Sum-rule bounds on the π polarizability of triplet m-xylylene

m-Xylylene, C₈H₈, is the planar ring C(CH₂)–CH–C(CH₂)–CH–CH–CH, numbered 1 to 6 in that order, with C7 on C1 and C8 on C3. The ring atoms lie on a circle in the yz plane, with z pointing from its centre to C2 and numbers increasing from +z towards +y, and outside bonds are radial (120° angles within substituents). Its bonds, and their symmetric copies, are C1–C2 = 1.42, C3–C4 = 1.43, C4–C5 = 1.39, C1–C7 = 1.41 and C–H = 1.09 Å. Ĥ is the Coulomb Hamiltonian of 8 π electrons (48 more are frozen) in 8 orbitals: π₁² π₂² π₃² π₄¹ π₅¹ of Hartree–Fock (ROHF) in cc-pVDZ, and the 3 virtual π combinations closest to the STO-3G space. Its rounded integrals define a finite-basis problem, not the continuum one. Energies are in Eh, with totals counted from E(ROHF) = −307.548 Eh. The spin-averaged Fock levels are π₁ −0.507, π₂ −0.373 (24% each on C1 and C3), π₃ −0.352 (35% on C5), π₄ −0.103 (42% each on C7 and C8), π₅ −0.101 (37% each on C7 and C8), π₆ 0.265 (37% on C5), π₇ 0.297 (26% each on C1 and C3) and π₈ 0.481 (18% each on C1 and C3). Percentages are uncertified weights of orbitals on atoms and, below, of vectors in excitations i → a of the ROHF determinant (only the largest are listed).

ψ is the lowest of 1192 ³B₂ states (in C₂v). An excited state n, at ω above it, has strength s = |⟨n|Y|ψ⟩|², where Y sums the electrons' coordinates. Bound α_yy = 2Σs/ω, and likewise α_zz, in atomic units, from the sums m_k = Σsωᵏ, which are expectation values in ψ, and a sharp floor under ω. Bounds are rounded outwards. Widths are taken from the printed bounds; other table entries, intermediate steps and diagnostics use unrounded values.

Y takes ψ into 1160 excited ³A₁ states, as 23% π₂ → π₄, 17% π₄ → π₇ and 16% π₃ → π₅. The lowest (36% π₃ → π₅) has ω ≥ Δ = 0.147. Both ψ and Δ come from an untimed diagonalization, and are then verified. The sums are m₀ = 7.58860, m₁ = 2.66308, m₂ = 1.00020 and m₃ = 0.410816. Putting every ω at Δ gives Unsöld's α_yy ≤ 2m₀/Δ = 15.177/0.147 ≈ 104. The mean is a₁ = m₁/m₀ = 0.35093, so by convexity α_yy ≥ 15.177/0.35093 ≈ 43.2. With the variance b₁² = m₂/m₀ − a₁² ≈ 0.00865, the worst case is a 2×2 matrix with elements a₁, b₁ and a* that has one level at Δ. That needs a* = 0.147 + 0.00865/(0.35093 − 0.147) ≈ 0.1894, so α_yy ≤ 15.177/(0.35093 − 0.00865/0.1894) ≈ 49.8. From m₃ the true element is a₂ ≈ 0.5604, and 15.177/(0.35093 − 0.00865/0.5604) ≈ 45.2 is a lower bound again. In general the sums through m_2k fix k Lanczos steps, and α_yy = 2m₀/(a₁ − b₁²/(a₂ − b₂²/…)). As the derivatives of 1/ω alternate in sign, this is too low when cut off after a_k (Gauss), and too high when closed by the a* that puts a pole at Δ (Radau):
k | a_k | b_k | a* | α_yy ≥ | ≤ | width/middle
1 | 0.3509 | 0.09300 | 0.1894 | 43.2 | 49.8 | 14%
2 | 0.5604 | 0.3067 | 0.4005 | 45.2 | 46.8 | 3.5%
3 | 0.7177 | 0.4021 | 0.6568 | 45.88 | 46.42 | 1.2%
4 | 0.9662 | 0.4683 | 0.8555 | 46.16 | 46.35 | 0.41%
5 | 1.196 | 0.4871 | 0.8439 | 46.278 | 46.331 | 0.11%
6 | 1.393 | 0.6228 | 0.8538 | 46.305 | 46.324 | 0.041%
7 | 1.562 | 0.7045 | 0.8475 | 46.3127 | 46.3198 | 0.015%

The 7 steps take 12 ms. At k = 2, Gauss puts the rounded strengths 6.631 at 0.316 and 0.957 at 0.596, and Radau 0.591 at 0.147, 6.803 at 0.356 and 0.195 at 0.809. The uncertified spectrum's main lines are 0.327 at 0.148 (36% π₃ → π₅), 0.445 at 0.295 (35% π₅ → π₆) and 4.83 at 0.344 (32% π₄ → π₇). Radau's pole at Δ gives 17% of its bound, and the real level 9.5% of α_yy. The upper side has 30% of the unrounded slack. The oscillator strengths sum to 2m₁ = 5.33, against 8 active electrons.

Z takes ψ into 1191 excited ³B₂ states, as 38% π₃ → π₆, 21% π₂ → π₅ and 15% π₅ → π₇. The lowest (28% π₂ → π₅) has ω ≥ Δ = 0.149. Here m₀ = 4.631, so α_zz ≤ 9.262/0.149 ≈ 62.2, and then:
k | a_k | b_k | a* | α_zz ≥ | ≤ | width/middle
1 | 0.4111 | 0.1012 | 0.1880 | 22.5 | 26.0 | 14%
2 | 0.5513 | 0.3279 | 0.4450 | 23.59 | 24.50 | 3.8%
3 | 0.8389 | 0.3867 | 0.5286 | 23.93 | 24.22 | 1.2%
4 | 1.010 | 0.5161 | 0.7021 | 24.04 | 24.15 | 0.46%
5 | 1.077 | 0.5250 | 0.8836 | 24.091 | 24.128 | 0.15%

By each table's last row, the difference α_yy − α_zz lies in [22.1847, 22.2288], and its sign is settled at k = 1. At a frequency ν < 0.147, 2/ω becomes 1/(ω − ν) + 1/(ω + ν). At k = 7, the ν² coefficient of α_yy lies in [585.6, 590.0], and α_yy(ν) in:
ν | k = 1 | k = 2 | k = 7
0.044 | [43.9, 51.9] | [46.0, 48.2] | [47.499, 47.518]
0.088 | [46.1, 61.4] | [48.8, 53.8] | [51.93, 52.08]
0.13 | [50.1, 117.5] | [53.9, 81.6] | [66.9, 71.0]